Valence bonds for a Heisenberg magnet on a graph of five sites and five bonds

Site i has spin sᵢ and spin vector Sᵢ (ħ = 1). Enclose the lowest level E₀ of total spin 1/2, for
  (a) H = S₁·S₂ + 2S₁·S₃ + 2S₂·S₃ + 3S₃·S₄ + 2S₄·S₅, with all spins 1/2
  (b) H = 2S₁·S₂ + S₁·S₃ + S₂·S₃ + 4S₃·S₄ + 4S₄·S₅, with all spins 1/2
  (c) H = S₁·S₂ + S₁·S₃ + 2S₂·S₃ + 3S₃·S₄ + S₄·S₅, with all spins 1/2

Bounds, including those on percentages, are rounded outwards (lower ones down, upper ones up). Percentages come from the rounded numbers as printed.

(a) Let (i j) be the singlet ↑ᵢ↓ⱼ − ↓ᵢ↑ⱼ, and let the unpaired spin point up. A basis is a = (1 2)(3 4), b = (2 3)(4 5), c = (1 2)(4 5), d = (1 4)(2 3), e = (2 5)(3 4). The operator Tᵢⱼ = ½ − 2Sᵢ·Sⱼ is 1 minus the swap, and crossed bonds reduce by (1 3)(2 4) = (1 2)(3 4) + (1 4)(2 3) and (1 3)↑₂ = (1 2)↑₃ + (2 3)↑₁. It turns a, b, c, d, e into
  T₁₂: 2a, −c, 2c, −a, −a
  T₁₃: a + d, b + c, b + c, a + d, −a − b − c − d
  T₂₃: −d, 2b, −b, 2d, −b
  T₃₄: 2a, −e, −a, −a, 2e
  T₄₅: −c, 2b, 2c, −b, −b
Here H = 5/2 + K/2 with K = −T₁₂ − 2T₁₃ − 2T₂₃ − 3T₃₄ − 2T₄₅, and
  Ka = −10a + 2c
  Kb = −10b − c + 3e
  Kc = 3a − 8c
  Kd = 2a + 2b − 6d
  Ke = 3a + 6b + 2c + 2d − 6e

The characteristic polynomial is x⁵ + 40x⁴ + 608x³ + 4352x² + 14532x + 17760 = (x² + 18x + 74)(x³ + 22x² + 138x + 240). At x = −12.49 − u, x³ + 22x² + 138x + 240 is −(u³ + 15.47u² + 56.4403u + 0.0590…), which has no zero for u ≥ 0, and at x = −12.48 it has the other sign, about 0.50. The factor x² + 18x + 74 first vanishes at −9 − √7 ≈ −11.65. So the lowest root lies between −12.49 and −12.48. Hence −3.745 ≤ E₀ ≤ −3.74. The best single pairing, (1 2)(3 4), has −3, so resonance supplies between 19% and 20% of E₀.

(b) Here H = 3 + K/2 with K = −2T₁₂ − T₁₃ − T₂₃ − 4T₃₄ − 4T₄₅, and
  Ka = −13a + 4c
  Kb = −11b + c + 4e
  Kc = 4a − 13c
  Kd = 5a + 4b − 3d
  Ke = 3a + 6b + c + d − 8e

The characteristic polynomial is x⁵ + 48x⁴ + 846x³ + 6688x² + 23089x + 26928 = (x + 9)(x + 17)(x³ + 22x² + 121x + 176). At x = −15 − u, x³ + 22x² + 121x + 176 is −(u³ + 23u² + 136u + 64). The factor x + 17 vanishes at −17 and x + 9 vanishes at −9. The lowest root is −17. Hence E₀ = −11/2 = −5.5. The best single pairing, (1 2)(4 5), has −9/2, so resonance supplies about 18% of E₀. An eigenvector is −a + c.

(c) Here H = 2 + K/2 with K = −T₁₂ − T₁₃ − 2T₂₃ − 3T₃₄ − T₄₅, and
  Ka = −9a + c + d
  Kb = −7b + 3e
  Kc = 3a + b − 5c
  Kd = 3a + b − 5d
  Ke = 2a + 4b + c + d − 6e

The characteristic polynomial is x⁵ + 32x⁴ + 386x³ + 2176x² + 5709x + 5520 = (x + 5)(x² + 12x + 23)(x² + 15x + 48). The factor x² + 15x + 48 first vanishes at −15/2 − √33/2 ≈ −10.37 and x² + 12x + 23 first vanishes at −6 − √13 ≈ −9.61. The lowest root is −15/2 − √33/2 ≈ −10.3723. Hence E₀ = −7/4 − √33/4 ≈ −3.1861. The best single pairing, (1 2)(3 4), has −3, so resonance supplies about 5.8% of E₀.